Squares of differential operators for a position-dependent mass

(a) On the line, with p = −i d/dx, let H = (1/2)px²p + p² + 2x⁴ + 2x². Enclose E₀, the infimum of ⟨H⟩.
(b) As in (a), with H = (1/2)px²p + p² + 4x⁴ + 2x².

Bounds are rounded outwards (lower ones down, upper ones up). Gaps and percentages come from the rounded numbers as printed.

(a) H is real, so take ψ real. Products are reduced by parts: ∫fψψ′ = −½∫f′ψ².

The squares
  2‖x²ψ − (3/16)ψ‖² = ⟨2x⁴ − (3/4)x² + 9/128⟩
  (1/2)‖xψ′‖² = ⟨(1/2)px²p⟩
  ‖ψ′ + (13/8)xψ‖² = ⟨p² + (169/64)x² − 13/8⟩
  (7/64)‖xψ‖² = ⟨(7/64)x²⟩
add up to ⟨H − 199/128⟩, so E₀ ≥ 199/128 > 1.554.

Mixing xψ′ into the squares does better:
  2‖x²ψ + (1/2)xψ′‖² = ⟨(1/2)px²p + 2x⁴ − 3x²⟩
  ‖ψ′ + (11/5)xψ‖² = ⟨p² + (121/25)x² − 11/5⟩
  (4/25)‖xψ‖² = ⟨(4/25)x²⟩
These add up to ⟨H − 11/5⟩, so E₀ ≥ 11/5 = 2.2.

The state e^(−x²) has ⟨px²p⟩ = 3/4, ⟨p²⟩ = 1, ⟨x⁴⟩ = 3/16 and ⟨x²⟩ = 1/4, so E₀ ≤ 3/8 + 1 + 3/8 + 1/2 = 9/4 = 2.25.

So 2.200 ≤ E₀ ≤ 2.250, a gap of 2.5% of the height above the least value of H's Weyl symbol (1.99). Numerically (uncertified) E₀ ≈ 2.2390. On the same scale the lower bounds 1.554 and 2.200 miss it by 34% and 2.0%, and the upper by 0.55%.

(b) The squares
  4‖x²ψ − (1/4)ψ‖² = ⟨4x⁴ − 2x² + 1/4⟩
  (1/2)‖xψ′‖² = ⟨(1/2)px²p⟩
  ‖ψ′ + 2xψ‖² = ⟨p² + 4x² − 2⟩
add up to ⟨H − 7/4⟩, so E₀ ≥ 7/4 = 1.75.

Mixing xψ′ into the squares does better:
  4‖x²ψ + (1/3)xψ′ − (1/24)ψ‖² = ⟨(4/9)px²p + 4x⁴ − (13/3)x² + 1/16⟩
  (1/18)‖xψ′ + ψ‖² = ⟨(1/18)px²p⟩
  ‖ψ′ + (5/2)xψ‖² = ⟨p² + (25/4)x² − 5/2⟩
  (1/12)‖xψ‖² = ⟨(1/12)x²⟩
These add up to ⟨H − 39/16⟩, so E₀ ≥ 39/16 > 2.437.

The state e^(−5x²/4) has ⟨px²p⟩ = 3/4, ⟨p²⟩ = 5/4, ⟨x⁴⟩ = 3/25 and ⟨x²⟩ = 1/5, so E₀ ≤ 3/8 + 5/4 + 12/25 + 2/5 = 501/200 = 2.505.

So 2.437 ≤ E₀ ≤ 2.505, a gap of 3.0% of the height above the least value of H's Weyl symbol (2.25). Numerically (uncertified) E₀ ≈ 2.5028. On the same scale the lower bounds 1.750 and 2.437 miss it by 33% and 2.9%, and the upper by 0.098%.